Sums of squares for a spin-½ chain with XYY, YYX, ZZ and Z terms

Each site n ∈ ℤ has a spin ½, with Pauli matrices Xₙ, Yₙ, Zₙ, and

H = Σₙ [−XₙYₙ₊₁Yₙ₊₂ − YₙYₙ₊₁Xₙ₊₂ − ZₙZₙ₊₁ + 1.5 Zₙ].

Bound the ground-state energy per site, e, by writing H as a constant plus squares.

Bounds are rounded outwards (lower ones down, upper ones up). Gaps come from the printed numbers.

Term by term, e ≥ −4.5. Anticommuting terms do better, with a term shared among its translates where that helps: (−(1/3)X₁Y₂Y₃ − (1/3)X₂Y₃Y₄ − (1/3)X₃Y₄Y₅ + 1.5Z₃)² = 31/12 and (−Y₁Y₂X₃ − Z₃Z₄)² = 2, so e ≥ −√(31/12) − √2 ≥ −3.022.

A square A†A has a nonnegative mean, and a Pauli string's lies in [−1, 1]. Write ≃ for equality once summed over translates.
A = 1 − Z₁Z₂ − Z₂Z₃ + Z₁Z₃ has A†A = 4 − 4Z₁Z₂ − 4Z₂Z₃ + 4Z₁Z₃ ≃ 4 − 8Z₁Z₂ + 4Z₁Z₃.
B = 10 + 7Z₃ − 2Z₁Z₃ − 2X₁Y₂Y₃ − 3X₂Y₃Y₄ − 3X₃Y₄Y₅ has B†B = 175 − 28Z₁ + 140Z₃ − 40Z₁Z₃ − 40X₁Y₂Y₃ + 8Y₁Y₂X₃ − 60X₂Y₃Y₄ − 60X₃Y₄Y₅ ≃ 175 + 112Z₁ − 40Z₁Z₃ − 160X₁Y₂Y₃ + 8Y₁Y₂X₃.
C = 7 + 5Z₃ − Z₁Z₃ − 2Y₁Y₂X₃ − 2Y₂Y₃X₄ − 2Y₃Y₄X₅ has C†C = 87 − 10Z₁ + 70Z₃ − 14Z₁Z₃ + 4X₁Y₂Y₃ − 28Y₁Y₂X₃ − 28Y₂Y₃X₄ − 28Y₃Y₄X₅ ≃ 87 + 60Z₁ − 14Z₁Z₃ + 4X₁Y₂Y₃ − 84Y₁Y₂X₃.
The summand of H is then ≃ 0.109 A†A + 0.00656 B†B + 0.0125 C†C − 2.6715 + 0.01528 Z₁ − 0.128 Z₁Z₂ + 0.0014 Z₁Z₃ − 0.0004 X₁Y₂Y₃ − 0.00248 Y₁Y₂X₃, so e ≥ −2.81906, after subtracting the sizes of the leftover strings.

Matrix-product states of bond dimension χ give e ≤ −2.644 (χ = 2), −2.7798 (χ = 4) and −2.78008 (χ = 8 to 32). From its unrounded means, the best has ⟨A†A⟩ = 0.0057, ⟨B†B⟩ = 1.72 and ⟨C†C⟩ = 0.93. With their weights these contribute 0.0006 + 0.0113 + 0.0116 = 0.0235 to its excess of about 0.0390 over −2.81906, and the leftover strings the rest. The best product state found has −2.50000, which puts the correlation energy at about 0.28008. Gaps to −2.78008 below are fractions of that.

A semidefinite program finds the best squares built from all strings, of limited length, in a window of sites, with leftover terms of H bounded by their size:

most factors | most sites spanned | window | strings | e ≥ | gap | time
1 | 1 | 4 | 13 | −4.5 | 614% | 0.02 s
1 | 1 | 12 | 37 | −4.5 | 614% | 0.02 s
2 | 2 | 4 | 40 | −2.885 | 37% | 0.02 s
2 | 2 | 10 | 112 | −2.808 | 10% | 0.07 s
2 | 3 | 6 | 100 | −2.797 | 6.0% | 0.06 s
3 | 3 | 4 | 112 | −2.796 | 5.7% | 0.04 s
3 | 3 | 6 | 208 | −2.796 | 5.7% | 0.2 s
2 | 3 | 10 | 184 | −2.78751 | 2.7% | 0.2 s
3 | 3 | 8 | 304 | −2.7818 | 0.61% | 0.9 s
3 | 3 | 12 | 496 | −2.78097 | 0.32% | 6 s
3 | 4 | 6 | 397 | −2.796 | 5.7% | 0.7 s
4 | 4 | 6 | 640 | −2.796 | 5.7% | 3 s

So −2.78097 ≤ e ≤ −2.78008. The lower bound comes from the row (3, 3, 12), by a separate certificate that is not printed. The row (2, 3, 10) falls from −2.78751 to −2.802 when the squares may not use Yₙ anywhere, −2.797 without Xₙ, −2.7900 without XₙYₙ₊₁, −2.7900 without YₙXₙ₊₁, −2.7897 without ZₙYₙ₊₁, −2.7897 without YₙZₙ₊₁, −2.78901 without XₙZₙ₊₁ and −2.78901 without ZₙXₙ₊₁. Other strings, which it uses no more than these, were not tested.

uncertified mean | best row's optimum | trial state
XₙYₙ₊₁Yₙ₊₂ | 0.259 | 0.257
YₙYₙ₊₁Xₙ₊₂ | 0.259 | 0.257
ZₙZₙ₊₁ | 0.928 | 0.929
Zₙ | −0.889 | −0.891
ZₙZₙ₊₂ | 0.859 | 0.860